Grand potential of free fermions on the deltoidal trihexagonal lattice at T = 1/2

The infinite deltoidal trihexagonal lattice has sites A to F in each cell (r₁,r₂). The bonds are A–B, A–C, A–F(0,−1), B–D(−1,0), B–E, B–E(0,−1), C–D, C–E, C–E(1,−1), D–F, E–F, E–F(−1,0) and their translates, where a bare letter means cell 0. Spinless fermions hop with the one-particle matrix h, whose elements are −1 on every bond, with site energies 1 on A, D and −1 on B, C, E, F measured from the chemical potential. With Boltzmann's constant 1, bound W = −1/6 − T ln 2 − Ω, where Ω is the grand potential per site.

Bounds are rounded outwards (lower ones down, upper ones up), and the gaps between them come from the printed numbers.

Over h's eigenvalues ε, Ω = ⟨ε⟩/2 − T⟨ln 2cosh(ε/2T)⟩. So W is the mean of g(x) = (1/2) ln cosh(√x) over the spectrum of x = h². As a sum of T ln(1 + x/ν²) over Matsubara frequencies ν, g has derivatives of alternating sign. The absolute entries of h map the site weights (2, 3, 3, 2, 4, 3) to (11, 15, 15, 11, 22, 15), at most 11/2 times as much, so x ≤ 121/4.

Summing the squares in a row of hᵏ gives the diagonal of h²ᵏ.
At A and D, h²: 4×1² = 4; h⁴: 4² + 3×2² + 3×1² = 31; h⁶: 3×9² + 4² + 6×3² + 9×2² + 3×1² = 352; h⁸: 31² + 3×30² + 3×16² + 3×8² + 3×6² + 6×5² + 15×4² + 6×2² = 5143.
At B, C and F, h²: 5×1² = 5; h⁴: 5² + 6×2² + 6×1² = 55; h⁶: 2×14² + 3×9² + 6×4² + 10×3² + 4×2² + 6×1² = 843; h⁸: 55² + 2×40² + 4×34² + 4×23² + 2×22² + 2×12² + 6×8² + 22×4² + 18×1² = 14975.
At E, h²: 7×1² = 7; h⁴: 7² + 12×2² + 6×1² = 103; h⁶: 19² + 6×14² + 6×4² + 6×3² + 6×2² + 18×1² = 1729; h⁸: 103² + 6×40² + 6×30² + 6×28² + 6×12² + 6×6² + 18×4² + 18×2² + 6×1² = 31759.

For k = 0, 1, …, the moments mₖ = ⟨xᵏ⟩ begin 1, 5, 55, 827, 14495, 277675, 5632089, 118736805. The means of (121/4 − x)xᵏ begin 101/4, 385/4, 3347/4, 42087/4, 643195/4, 11070319/4.

A Gauss, Radau or Lobatto rule replaces the spectrum by a few weighted nodes with the same moments up to order K, fixing none, one or both ends of x's range as nodes. The others are the roots of a polynomial that is orthogonal under the weight which vanishes at those ends. The rule integrates a Hermite interpolant of g, whose remainder has one sign, so rules with a node at 0 give lower bounds and the others upper bounds.
K = 1: Lobatto gives (101/121) g(0) + (20/121) g(121/4), so W ≥ 0.397.
   Gauss gives g(5), so W ≤ 0.778.
K = 2: Radau gives (6/11) g(0) + (5/11) g(11), so W ≥ 0.596.
   Radau gives 0.9551 g(385/101) + 0.04494 g(121/4) ≈ 0.611 + 0.108, so W ≤ 0.719.
K = 3: Lobatto gives 0.4687 g(0) + 0.5136 g(3347/385) + 0.01769 g(121/4) ≈ 0 + 0.5799 + 0.0425, so W ≥ 0.622.
   Gauss, from the roots of 5x² − 92x + 185, gives 0.8043 g((46 − √1191)/5) + 0.1957 g((46 + √1191)/5) ≈ 0.350 + 0.325, so W ≤ 0.675.
K = 4: Radau, from the roots of 555x² − 13495x + 56648, gives 0.3477 g(0) + 0.5428 g(5.395) + 0.1095 g(18.92) ≈ 0 + 0.445 + 0.200, so W ≥ 0.645.
   Radau, from the roots of 94911x² − 1481096x + 2500543, gives 0.7484 g(1.926) + 0.2445 g(13.68) + 0.007075 g(121/4) ≈ 0.2826 + 0.3675 + 0.0170, so W ≤ 0.668.
K = 5: Lobatto, from the roots of x² − 21.35x + 76.28, gives 0.3068 g(0) + 0.5456 g(4.537) + 0.1443 g(16.81) + 0.003273 g(121/4) ≈ 0 + 0.3958 + 0.2458 + 0.0079, so W ≥ 0.649.
   Gauss, from the roots of 1407x³ − 44535x² + 333560x − 381964, gives 0.6374 g(1.393) + 0.29905 g(9.3003) + 0.06350 g(20.96) ≈ 0.1840 + 0.3527 + 0.1234, so W ≤ 0.661.

Gaps are relative to the last row's midpoint, W ≈ 0.656, and some odd K are skipped.
K | W ≥ | W ≤ | gap/W
6 | 0.6539 | 0.6586 | 0.72%
7 | 0.6545 | 0.6568 | 0.35%
8 | 0.6553 | 0.6565 | 0.18%
10 | 0.65564 | 0.65591 | 0.041%
12 | 0.655720 | 0.655786 | 0.010%
14 | 0.655737 | 0.655754 | 0.0026%
16 | 0.6557418 | 0.6557459 | 0.00063%
18 | 0.6557431 | 0.6557443 | 0.00018%
19 | 0.65574334 | 0.65574389 | 8.4×10⁻⁵%
These rules and 20 exact moments took 0.3 s. The high-temperature series begins 5/4 − 55/24 + 827/90 − 49283/1008 ≈ −40.74, with growing terms. At K = 8, knowing only x ≤ 121/2 gives W ≤ 0.6567, and having no ceiling W ≤ 0.6568, which multiply the gap by 1.2 and 1.3.

Now reverse the hopping's sign on the A–C bonds.
At A, h²: 4×1² = 4; h⁴: 4² + 2² + 3×1² = 23; h⁶: 2×7² + 5² + 4² + 2×3² + 3×2² + 7×1² = 176.
At B and F, h²: 5×1² = 5; h⁴: 5² + 5×2² + 6×1² = 51; h⁶: 14² + 12² + 2×9² + 7² + 4×4² + 7×3² + 5×2² + 9×1² = 707.
At C, h²: 5×1² = 5; h⁴: 5² + 4×2² + 6×1² = 47; h⁶: 2×12² + 2×9² + 5² + 3×4² + 8×3² + 4×2² + 8×1² = 619.
At D, h²: 4×1² = 4; h⁴: 4² + 3×2² + 3×1² = 31; h⁶: 3×9² + 4² + 2×3² + 9×2² + 7×1² = 320.
At E, h²: 7×1² = 7; h⁴: 7² + 10×2² + 6×1² = 95; h⁶: 19² + 2×14² + 4×12² + 3×4² + 6×3² + 6×2² + 18×1² = 1473.
The moments become 1, 5, 149/3, 667, 10495, 543665/3, …, first differing at m₂. With the same K for both models, it takes K = 5 to prove that this lowers Ω, by W ≥ 0.667 against the old bound, W ≤ 0.661.